Branching on symmetry in a 2-RDM bound: 8 electrons in 8 orbitals of methyl vinyl ketone with its C3–O bond stretched to 1.65 Å

Methyl vinyl ketone (C₄H₆O, SMILES C=CC(C)=O, with its heavy atoms numbered from the left), with its C3–O bond stretched from 1.21 to 1.65 Å. Its heavy atoms lie in the xy plane. Bond lengths in Å: C1–C2 1.33; C2–C3 1.48. We keep 8 electrons in 8 localized RHF/6-31G orbitals, and freeze the other 30. Filled in the mean field: 1 = σ(C2–C3), 2 = p(O), 3 = πz(C1–C2), 4 = σ(C3–O). Empty: 5 = σ*(C3–O), 6 = πz*(C3–O), 7 = πz*(C1–C2), 8 = σ*(C2–C3).

H = Σ h_pq E_pq + ½ Σ (pq|rs)(E_pq E_rs − δ_qr E_ps), where E_pq = a_p†a_q + b_p†b_q, and a and b annihilate up and down electrons. Our bounds are for this finite model, defined by these rounded integrals, with h_pq = h_qp, (pq|rs) = (qp|rs) = (rs|pq) and all others zero. Repulsion integrals under 15 were replaced by their mean field. All energies are in millihartree.
h11 = −3565, h22 = −3034, h33 = −2499, h44 = −3542, h55 = −2988, h66 = −2886, h77 = −2073, h88 = −2558, h12 = 27, h14 = −110, h15 = −84, h18 = 118, h24 = −1, h28 = 3, h36 = −168, h37 = 276, h45 = 37, h48 = 85, h58 = 46, h67 = 2
(11|11) = 713, (11|22) = 247, (11|33) = 401, (11|44) = 385, (11|55) = 368, (11|66) = 472, (11|77) = 371, (11|88) = 649, (22|22) = 750, (22|33) = 189, (22|44) = 515, (22|55) = 582, (22|66) = 340, (22|77) = 180, (22|88) = 253, (33|33) = 431, (33|44) = 240, (33|55) = 230, (33|66) = 290, (33|77) = 444, (33|88) = 402, (44|44) = 643, (44|55) = 616, (44|66) = 471, (44|77) = 216, (44|88) = 394, (55|55) = 652, (55|66) = 457, (55|77) = 209, (55|88) = 377, (66|66) = 532, (66|77) = 258, (66|88) = 471, (77|77) = 505, (77|88) = 379, (88|88) = 642
(13|13) = 29, (14|14) = 15, (15|15) = 17, (16|16) = 31, (17|17) = 19, (18|18) = 153, (24|24) = 27, (25|25) = 27, (36|36) = 37, (37|37) = 127, (38|38) = 16, (45|45) = 188, (46|46) = 32, (48|48) = 19, (56|56) = 29, (58|58) = 19, (68|68) = 30, (78|78) = 17
(11|15) = −19, (11|28) = 21, (11|36) = 25, (11|37) = −109, (11|45) = 106, (11|48) = −31, (11|67) = 28, (22|15) = 29, (22|18) = −34, (22|28) = −45, (22|36) = 28, (22|45) = −174, (33|18) = 64, (33|36) = −44, (33|37) = −26, (33|45) = 38, (33|48) = −19, (33|67) = 22, (44|14) = 18, (44|15) = 30, (44|18) = −89, (44|36) = 60, (44|37) = −27, (55|15) = 28, (55|18) = −83, (55|28) = −21, (55|36) = 55, (55|37) = −26, (55|45) = −67, (66|14) = 15, (66|18) = −98, (66|36) = 69, (66|37) = −50, (66|45) = 87, (77|18) = 77, (77|36) = −57, (77|37) = 25, (77|45) = 27, (77|48) = −19, (88|15) = −17, (88|28) = 21, (88|36) = 16, (88|37) = −107, (88|45) = 108, (88|48) = −22, (88|67) = 34
(13|16) = 15, (13|17) = −22, (13|68) = −20, (13|78) = −17, (14|18) = −16, (14|45) = 16, (16|46) = 17, (16|68) = −27, (17|78) = 16, (18|36) = −54, (18|37) = −35, (18|45) = −41, (18|58) = −15, (18|67) = 19, (24|25) = −23, (28|45) = 24, (36|45) = 22, (37|67) = −34, (38|78) = −15, (46|56) = 24, (48|58) = 17

We want a narrow window on the energy E of the lowest singlet. Does symmetry help more than further positivity conditions? The variational 2-RDM (two-electron reduced density matrix) lower bound, or bootstrap, is a semidefinite program. Its unknowns are the one- and two-body moments (expectation values), and it minimizes ⟨H⟩ under conditions that the true state meets. The moments that it finds, the minimizer, need not be those of any state. They can be taken real, and averaged over spin rotations and the changes of orbitals' signs that leave H unchanged. We start with the sum rules ⟨N⟩ = 8, ⟨E_pq N⟩ = 8⟨E_pq⟩ and ⟨S²⟩ = 0, and with ⟨O†O⟩ ≥ 0 for every O that removes two electrons (the P condition), adds two (Q) or moves one (G). Our plan from the start is to branch on a symmetry. In the first step we compare that with some cheap conditions, and then we set a target for the gap. At each later step we try further conditions, going on to larger ones, up to a limit, if none gains much. We shortlist them by their results, and from that list keep the cheapest that meets the target, or else the cheapest that gains at least two thirds as much as the best.

For orbital 1, say, α1 = a1†a1, β1 = b1†b1, α1′ = 1 − α1, n1 = E11, m1 = 2 − n1, S1 is its spin, and z1 and s1 project on zero and single occupation. A configuration lists the number of electrons in each orbital. The upper bound comes from a trial state, here the lowest singlet eigenvector, at −15056.324. Its main configurations, with their weights rounded down, are 22220000 93.0%, 22020020 2.9%, 22202000 1.8%, 02220002 0.45%, 12120101 0.41%, 22020110 0.15%. Numbers are computed in floating point unless they are called proved. Proved bounds are rounded outwards. Unproved energies and gains can be off by 1 in their last digit, as we round them so that they add up. Working uses the printed numbers, an expectation value given without working uses the unrounded moments, and a 0 may be a small number rounded.

Step 1. P, Q and G give −15070.562, which leaves a gap of 14.238. We show a few of the moments, rounded, in units of 10⁻⁴. We mostly pick ones that differ a lot from the trial state's, or that a test below depends on.
moment | meaning | trial state | minimizer
m2 | holes in p(O) | 35 | 1016
n6 | electrons in πz*(C3–O) | 134 | 959
m2n5 | holes in p(O) times electrons in σ*(C3–O) | 53 | 590
m4n5 | holes in σ(C3–O) times electrons in σ*(C3–O) | 822 | 1100
S2·S6 | spin correlation of p(O) and πz*(C3–O) | 0 | −455
E54 | an electron from σ(C3–O) to σ*(C3–O) | −201 | −471
E76 | an electron from πz*(C3–O) to πz*(C1–C2) | −94 | −390
Against the trial state, the minimizer changes the terms of H that move no electrons by +44.62. Among the others, it saves most on moving an electron from σ(C3–O) to σ*(C3–O) (−17.95), then an electron from πz*(C3–O) to πz*(C1–C2) (−5.92).
With K = n5 + n6 + n7 + n8 electrons excited, ⟨K(K − 1)⟩/⟨K⟩ would be 1 for double excitations alone. It is 1.07 in the trial state and 2.36 in the minimizer, whose excitations come in larger bunches.

To find the numbered tests, we scan thousands of simple inequalities at the minimizer, and pick a few that it breaks, favouring short ones with a large estimated gain. For contrast, we sometimes add one that it meets.

(1) X = α2′ + α4′ − α5 takes integer values, so X(X − 1) ≥ 0.
⟨½X(X − 1)⟩ = ⟨α5 + α2′α4′ − α2′α5 − α4′α5⟩ = 320 + 76 − 141 − 303 = −48, which is impossible. The trial state gives 1.6.

Erdahl's T1 condition is ⟨O†O + OO†⟩ ≥ 0 for any sum O of products of three annihilators. The three-body terms cancel. T2 is like T1, but for products of a creator followed by two annihilators. Three sets in braces give the orbitals for each of O's three factors. We can ask that a few orbitals have a positive reduced density matrix, with only the electron numbers and spins that the other orbitals can complete. Its higher moments are new unknowns, shared with any other condition on those orbitals.
A condition's cost is its number of Lagrange multipliers: one for an equation or inequality, and r(r + 1)/2 for each spin block with r rows, which makes 6304 for P, Q and G. Its least eigenvalue is that of its matrix at the current minimizer, in the moments' units, with a row for each distinct product of operators. Its gain is the rise in the bound when we add it and solve again. A density matrix has a row for each allowed state. Higher moments are chosen to make the least eigenvalue as large as possible, even where kept conditions share them.
To search for good orbitals for a type of condition, we estimate the gains of many choices, solve with up to three of the most promising, and list the best. Other candidates may just take the orbitals of a numbered test. In all we solve with 7 conditions, and list 5.
condition | cost | least eigenvalue | gain
(1) alone | 1 | – | 0.781
(1) for every choice of orbitals | 56 | – | 0.963
density matrices of {1,4,5}, {3,6,7} and {4,5,6} | 315 | −9.2 | 5.435
T2 on {3,6,7}†{2,3,7}{3,6,7} | 1074 | −129 | 2.181
T1 on {1,5}{1,2,4,6}{2,4,5,6,8} | 1264 | −84 | 3.917

Now consider symmetry. Every term of H changes the number of electrons in {3,6,7} by an even amount, so an eigenstate can be taken to have a definite parity there, which is that of the number of singly occupied orbitals.
{3,6,7} is even in the trial state, which requires four inequalities. The minimizer does worst on s3 − s6 + s7 ≥ 0, with ⟨s3 − s6 + s7⟩ = 64 − 620 + 186 = −370, which shows that it mixes in the other parity.

We can add the density matrix of such a set with both parities, or branch: solve once with only its even states and once with only its odd ones, and take the lower of the two bounds.
orbitals | both parities | even | odd | gain
{3,6,7} | −15067.180 | −15065.595 | −15020.299 | 4.967
As planned, we branch on {3,6,7}, which gains less than the best of the conditions above, even though we put a low cap on their cost. The density matrix with both parities already gives 3.382 of that gain. Adding all of T1 instead would gain 10.005 at a cost of 15792. The odd branch is already above the trial state, so only the even one needs more work, and its gap is 9.271. We set a target of 1.5. From now on, a density matrix keeps only the states that can occur in that branch.

Step 2.
moment | meaning | trial state | minimizer
m2 | holes in p(O) | 35 | 239
n6 | electrons in πz*(C3–O) | 134 | 324
m2n7 | holes in p(O) times electrons in πz*(C1–C2) | 3 | 248
S2·S8 | spin correlation of p(O) and σ*(C2–C3) | −9 | −64
E54 | an electron from σ(C3–O) to σ*(C3–O) | −201 | −205
⟨K(K − 1)⟩/⟨K⟩ is 2.23, against 1.07 in the trial state.

The negative eigenvalues of the whole T1 matrix, over spin orbitals, add up to −3641 in those units, with most weight on products of the orbitals 158 (6%), 456 (6%), 168 (6%) and 237 (5%). Those of T2 add up to −17082, led by 4†18 (2%), 5†46 (2%), 6†45 (2%) and 5†45 (2%).

(2) X = α2′ + α3′ − α7 takes integer values, so X(X − 1) ≥ 0.
⟨½X(X − 1)⟩ = ⟨α7 + α2′α3′ − α2′α7 − α3′α7⟩ = 351 + 39 − 74 − 338 = −22, which is impossible. The trial state gives 0.9.

(3) The spin of σ*(C2–C3) can't pair fully with σ(C2–C3) and p(O) at once. They have spin j ≤ 1, and its product with a spin ½ is at least −(j + 1)/2. So S8·(S1 + S2) ≥ −s8.
⟨s8 + S1·S8 + S2·S8⟩ = 98 + (−55) + (−64) = −21, which is impossible. The trial state gives 20.7. Mixing in 21/41.7 ≈ 50% of the trial state would repair it, so alone it can close at most that much of the gap.

(4) An orbital that is empty or doubly occupied acts as a spin ½ (Anderson's pseudospin), which adding a pair flips. W = ¼[(n2 − 1)(n4 − 1) + (E24² + E42²)] is a product of the pseudospins of p(O) and σ(C3–O). It is ¼ or −¾ if neither is singly occupied, and otherwise 0. So W ≤ ¼(1 − s2).
⟨¼(1 − s2) − W⟩ = ⟨¼ m4 + ½ z2 − ¼ m2m4 − ½ E42²⟩ = ¼(513) + ½(30) − ¼(270) − ½(126) = 12.75, so it holds. The trial state gives 69.

T2′ extends T2 by letting each of its two squares add its own single annihilators, on any of the same orbitals, to O. Braces limit O to some orbitals. Doublet or quartet limits O to that spin.
We solve with 14 conditions, and list 10.
condition | cost | least eigenvalue | gain
(2) alone | 1 | – | 0.166
(3) alone | 1 | – | 0.072
(4) for every choice of orbitals | 56 | – | 0.000
T2′ on {1,2} | 81 | −19 | 0.014
density matrix of {2,3,7} | 105 | −3.4 | 0.207
(3) for every choice of orbitals | 168 | – | 0.075
quartet T2 on {1,4,5,8} | 300 | −42 | 1.861
T1 on {1,4,6}{1,4,6,8}{1,3,4,5,6} | 1264 | −52 | 1.945
T1 on {1,5}{1,2,4,6}{2,4,5,6,8} | 1264 | −53 | 1.975
T2 on {1,2,4,8}†{1,4}{2,5,8} | 1476 | −52 | 1.790
We keep quartet T2 on {1,4,5,8}, and the gap falls to 7.410.

Step 3.
moment | meaning | trial state | minimizer
m2 | holes in p(O) | 35 | 191
m3n5 | holes in πz(C1–C2) times electrons in σ*(C3–O) | 41 | 395
m4n5 | holes in σ(C3–O) times electrons in σ*(C3–O) | 822 | 949
E52² | a pair from p(O) to σ*(C3–O) | −641 | −1029
E82E54 | electrons from p(O) to σ*(C2–C3) and from σ(C3–O) to σ*(C3–O) | −597 | −1282
⟨K(K − 1)⟩/⟨K⟩ is 2.23, against 1.07 in the trial state.

The negative eigenvalues of T1 add up to −2963, led by 267 (5%), 345 (5%), 168 (4%) and 456 (4%). Those of T2 add up to −14199, led by 3†27 (2%), 5†46 (2%), 7†45 (2%) and 6†45 (2%).

(5) This tests the amplitude for moving a pair from p(O) to σ*(C3–O) with the T1 operators u = a4a5b5, v = a4a6b6 and w = a2b2a4, writing (u,v) for ⟨u†v + vu†⟩.
(u,u) = ⟨α4α5β5 + α4′α5′β5′⟩ = ⟨α4′ − α4′α5 − α4′β5 + α5β5⟩ = 251 − 250 − 225 + 237 = 13
(v,v) = ⟨α4α6β6 + α4′α6′β6′⟩ = ⟨α4′ − α4′α6 − α4′β6 + α6β6⟩ = 251 − 78 − 75 + 95 = 193
(w,w) = ⟨α2β2α4 + α2′β2′α4′⟩ = ⟨1 − α2′ − β2′ − α4′ + α2′β2′ + α2′α4′ + β2′α4′⟩ = 10000 − 95 − 95 − 251 + 35 + 50 + 51 = 9695
(u,v) = ⟨a6†b6†b5a5⟩ = 32
(u,w) = ⟨a5†b5†b2a2⟩ = −515
(v,w) = ⟨a6†b6†b2a2⟩ = 157
For O = 18u − 3v + w, (O,O) = 324(13) + 9(193) + 9695 − 108(32) + 36(−515) − 6(157) = −7294, which is impossible. The trial state gives 3549.

We solve with 11 conditions, and list 7.
condition | cost | least eigenvalue | gain
T1 on {4}{2,5,6}{2,5,6} | 51 | −22 | 0.280
T2′ on {3,8} | 81 | −10 | 0.005
T2′ on {2,4,5}†{2,5}{4,5} | 423 | −23 | 0.302
density matrix of {2,4,5,6} | 944 | −1.3 | 1.079
T1 on {1,5}{1,2,4,6}{2,4,5,6,8} | 1264 | −40 | 1.123
quartet T2 on {1,2,4,5,8} | 1275 | −36 | 1.765
T2 on {2,4,5,6}†{4,5}{2,4,5,6} | 1386 | −41 | 0.437
We keep quartet T2 on {1,2,4,5,8}, and the gap falls to 5.645.

Step 4.
moment | meaning | trial state | minimizer
z4 | σ(C3–O) empty | 204 | 220
m3n5 | holes in πz(C1–C2) times electrons in σ*(C3–O) | 41 | 240
m4n6 | holes in σ(C3–O) times electrons in πz*(C3–O) | 44 | 253
E54 | an electron from σ(C3–O) to σ*(C3–O) | −201 | −209
E64E56 | electrons from σ(C3–O) to πz*(C3–O) and from πz*(C3–O) to σ*(C3–O) | 5 | −34
Against the trial state, the minimizer changes the terms of H that move no electrons by +9.92. Among the others, it saves most on moving an electron from σ(C3–O) to σ*(C3–O) (−1.92), then two electrons from p(O) and σ(C3–O) to σ*(C3–O) and σ*(C2–C3) (−1.59), then two electrons from σ(C2–C3) and πz(C1–C2) to πz*(C3–O) and σ*(C2–C3) (−1.40).
⟨K(K − 1)⟩/⟨K⟩ is 1.87, against 1.07 in the trial state.

The negative eigenvalues of T1 add up to −2023, led by 456 (6%), 137 (5%), 168 (4%) and 146 (4%). Those of T2 add up to −9077, led by 3†27 (2%), 5†46 (2%), 4†27 (2%) and 5†45 (2%).

(6) This tests the amplitude for moving an electron from σ(C3–O) to σ*(C3–O) with the T2 operators u = b4†a4a5 and v = b6†a4a6.
(u,u) = ⟨α4β4′α5 + α4′β4α5′⟩ = ⟨α4′ − α4′β4′ − α4′α5 + β4′α5⟩ = 242 − 220 − 233 + 214 = 3
(v,v) = ⟨α4α6β6′ + α4′α6′β6⟩ = ⟨α6 − α4′α6 + α4′β6 − α6β6⟩ = 121 − 64 + 62 − 81 = 38
(u,v) = ⟨−a5†b6†b4a6⟩ = 20
For O = 3u − v, (O,O) = 9(3) + 38 − 6(20) = −55, which is impossible. The trial state gives 64.

(7) This tests the amplitude for moving a pair from σ(C3–O) to σ*(C3–O) with the T1 operators u = a4a5b6, v = a4b4a6 and w = a5b5a6.
(u,u) = ⟨α4α5β6 + α4′α5′β6′⟩ = ⟨α4′ − α4′α5 − α4′β6 + α5β6⟩ = 242 − 233 − 62 + 42 = −11, which is already impossible
(v,v) = ⟨α4β4α6 + α4′β4′α6′⟩ = ⟨α6 + α4′β4′ − α4′α6 − β4′α6⟩ = 121 + 220 − 64 − 62 = 215
(w,w) = ⟨α5β5α6 + α5′β5′α6′⟩ = ⟨1 − α5 − β5 − α6 + α5β5 + α5α6 + β5α6⟩ = 10000 − 248 − 248 − 121 + 226 + 47 + 42 = 9698
(u,v) = ⟨−a5†b6†b4a6⟩ = 20
(u,w) = ⟨a6†b5†b6a4⟩ = −20
(v,w) = ⟨a5†b5†b4a4⟩ = −1395
For O = 16u − 7v − w, (O,O) = 256(−11) + 49(215) + 9698 − 224(20) − 32(−20) + 14(−1395) = −5953, which is impossible. The trial state gives 2550.

We solve with 23 conditions, and list 12. From a long list like this one we also drop some at random, but never the best of all.
condition | cost | least eigenvalue | gain
density matrix of {4,5,6} | 105 | −2.4 | 0.304
(7) for every choice of orbitals | 336 | – | 0.185
(6) for every choice of orbitals | 336 | – | 0.053
T2′ on {4,5,6} | 606 | −34 | 0.183
density matrix of {1,4,5,6} | 944 | −0.89 | 1.122
T2 on {3,6,7,8}†{1,8}{3,6,8} | 1200 | −26 | 0.373
T1 on {1,5}{1,2,4,6}{2,4,5,6,8} | 1264 | −23 | 0.495
T2′ on {1,3,6,7,8}†{1}{3,6,7,8} | 1485 | −29 | 0.270
T1 on {1,2,4,5,6,8} | 2695 | −35 | 1.112
T2′ on {1,4,5,6} | 2928 | −46 | 0.731
quartet T2 on {1,3,6,7}†{1,3,4,6,7,8}{2,3,4,6,7,8} | 3570 | −33 | 0.802
T1 on {1,2,3,4,5,6,8} | 6958 | −39 | 1.589
We keep the density matrix of {1,4,5,6}, and the gap falls to 4.523.

Step 5.
moment | meaning | trial state | minimizer
m1n8 | holes in σ(C2–C3) times electrons in σ*(C2–C3) | 262 | 319
m2m3 | holes in p(O) times holes in πz(C1–C2) | 3 | 153
m2n7 | holes in p(O) times electrons in πz*(C1–C2) | 3 | 151
E82E54 | electrons from p(O) to σ*(C2–C3) and from σ(C3–O) to σ*(C3–O) | −597 | −902
E86E78 | electrons from πz*(C3–O) to σ*(C2–C3) and from σ*(C2–C3) to πz*(C1–C2) | −6 | 60
⟨K(K − 1)⟩/⟨K⟩ is 1.60, against 1.07 in the trial state.

The negative eigenvalues of T1 add up to −1339, led by 378 (6%), 168 (5%), 367 (4%) and 245 (4%). Those of T2 add up to −5781, led by 3†27 (3%), 7†45 (2%), 1†37 (2%) and 4†27 (2%).

(8) This tests the amplitude for moving an electron from πz*(C3–O) to πz*(C1–C2) with the T1 operators u = a1b6a8, v = a1b3a8, w = a1a7b8 and x = b1a7a8.
(u,u) = ⟨α1β6α8 + α1′β6′α8′⟩ = ⟨α1′ − α1′β6 − α1′α8 + β6α8⟩ = 111 − 48 − 96 + 34 = 1
(v,v) = ⟨α1β3α8 + α1′β3′α8′⟩ = ⟨α8 + α1′β3′ − α1′α8 − β3′α8⟩ = 106 + 41 − 96 − 47 = 4
(w,w) = ⟨α1α7β8 + α1′α7′β8′⟩ = ⟨α1′ − α1′α7 − α1′β8 + α7β8⟩ = 111 − 26 − 64 + 23 = 44
(x,x) = ⟨β1α7α8 + β1′α7′α8′⟩ = ⟨β1′ − β1′α7 − β1′α8 + α7α8⟩ = 111 − 27 − 64 + 17 = 37
(u,v) = ⟨−b6†b3α1′ + b6†b3α8⟩ = −2 + (−3) = −5
(u,w) = ⟨−a7†b8†b6a8⟩ = −18
(u,x) = ⟨−a7†b1†b6a1⟩ = 8
(v,w) = ⟨−a7†b8†b3a8⟩ = −4
(v,x) = ⟨−a7†b1†b3a1⟩ = −9
(w,x) = ⟨−a1†b8†b1a8⟩ = −32
For O = 3u + 2v + 2w + x, (O,O) = 9(1) + 4(4) + 4(44) + 37 + 12(−5) + 12(−18) + 6(8) + 8(−4) + 4(−9) + 4(−32) = −186, which is impossible. The trial state gives 119.

We solve with 9 conditions, and list 7.
condition | cost | least eigenvalue | gain
T1 on {1}{8}{3,6,7} | 27 | −16 | 0.159
quartet T2 on {1,3,6,7,8} | 1275 | −19 | 0.649
T2′ on {1,3,6,8} | 2928 | −29 | 0.290
T1 on {1,3,4}{1,2,3,4,8}{2,5,6,7,8} | 5037 | −28 | 0.816
quartet T2 on {1,3,6,7,8}†{1,3,4,5,6,7,8}{2,3,4,5,6,7,8} | 9870 | −36 | 0.980
T2′ on {1,3,6,7,8} | 10455 | −54 | 1.440
all of T1 | 15792 | −42 | 1.903
We keep T2′ on {1,3,6,7,8}, and the gap falls to 3.083.

Step 6.
moment | meaning | trial state | minimizer
m2m3 | holes in p(O) times holes in πz(C1–C2) | 3 | 131
m2n7 | holes in p(O) times electrons in πz*(C1–C2) | 3 | 157
E54 | an electron from σ(C3–O) to σ*(C3–O) | −201 | −212
E76m2 | an electron from πz*(C3–O) to πz*(C1–C2), times holes in p(O) | 0 | −31
E82E54 | electrons from p(O) to σ*(C2–C3) and from σ(C3–O) to σ*(C3–O) | −597 | −849
⟨K(K − 1)⟩/⟨K⟩ is 1.38, against 1.07 in the trial state.

The negative eigenvalues of T1 add up to −858, led by 345 (11%), 277 (8%), 278 (7%) and 267 (6%). Those of T2 add up to −3118, led by 3†27 (7%), 4†27 (5%), 7†45 (5%) and 2†34 (4%).

(9) This tests the amplitude for moving a pair from πz(C1–C2) to πz*(C1–C2) with the T1 operators u = a2a7b7, v = a2a6b7, w = a2a3b3 and x = a3b3a8.
(u,u) = ⟨α2α7β7 + α2′α7′β7′⟩ = ⟨α2′ − α2′α7 − α2′β7 + α7β7⟩ = 276
(v,v) = ⟨α2α6β7 + α2′α6′β7′⟩ = ⟨α2′ − α2′α6 − α2′β7 + α6β7⟩ = 8
(w,w) = ⟨α2α3β3 + α2′α3′β3′⟩ = ⟨1 − α2′ − α3′ − β3′ + α2′α3′ + α2′β3′ + α3′β3′⟩ = 9585
(x,x) = ⟨α3β3α8 + α3′β3′α8′⟩ = ⟨α8 + α3′β3′ − α3′α8 − β3′α8⟩ = 394
(u,v) = ⟨−a7†a6α2′ + a7†a6β7⟩ = −42
(u,w) = ⟨a7†b7†b3a3⟩ = −1703
(u,x) = 0
(v,w) = ⟨a6†b7†b3a3⟩ = 274
(v,x) = 0
(w,x) = ⟨a8†a2 − a8†a2α3′ − a8†a2β3′⟩ = 205
For O = 11u − 3v + 2w − x, (O,O) = 121(276) + 9(8) + 4(9585) + 394 − 66(−42) + 44(−1703) − 22(0) − 12(274) + 6(0) − 4(205) = −4066, which is impossible. The trial state gives 2086.

We solve with 7 conditions, and list 6.
condition | cost | least eigenvalue | gain
(9) with any coefficients | 10 | −30 | 0.040
T1 on {2,8}{3,7}{3,6,7} | 157 | −37 | 0.080
density matrix of {1,2,4,5} | 944 | −0.19 | 0.388
quartet T2 on {1,2,3,5,6,7,8} | 10878 | −32 | 0.089
all of T1 | 15792 | −42 | 0.655
quartet T2 | 25200 | −34 | 0.285
We keep all of T1, and the gap falls to 2.428.

We stop here, at our limit of six steps.

The bound falls short of the target. Without branching, the same additions and the density matrix of {3,6,7} with both parities would leave 2.874. For comparison, the even branch would leave 3.546 with all of T1 at a cost of 15792, or 0.259 with all of T2′ at a cost of 164856.

For the conditions that we kept, the Lagrange multipliers write H as a constant plus terms with nonnegative expectation values (a sum-of-squares certificate, too long to print). Rounding them and the trial state, checking in exact arithmetic and rounding the result outwards proves that the odd branch is at least −15020.299, and that −15058.753 ≤ E ≤ −15056.323.
Evaluating the certificate in the trial state shows where the remaining gap is, rounded so as to add up: 0.133 in P, 0.124 in Q, 0.911 in G, 0.045 in the density matrix of {3,6,7}, 0.231 in quartet T2 on {1,2,4,5,8}, 0.122 in the density matrix of {1,4,5,6}, 0.295 in T2′ on {1,3,6,7,8} and 0.567 in all of T1. The other condition has under 0.001.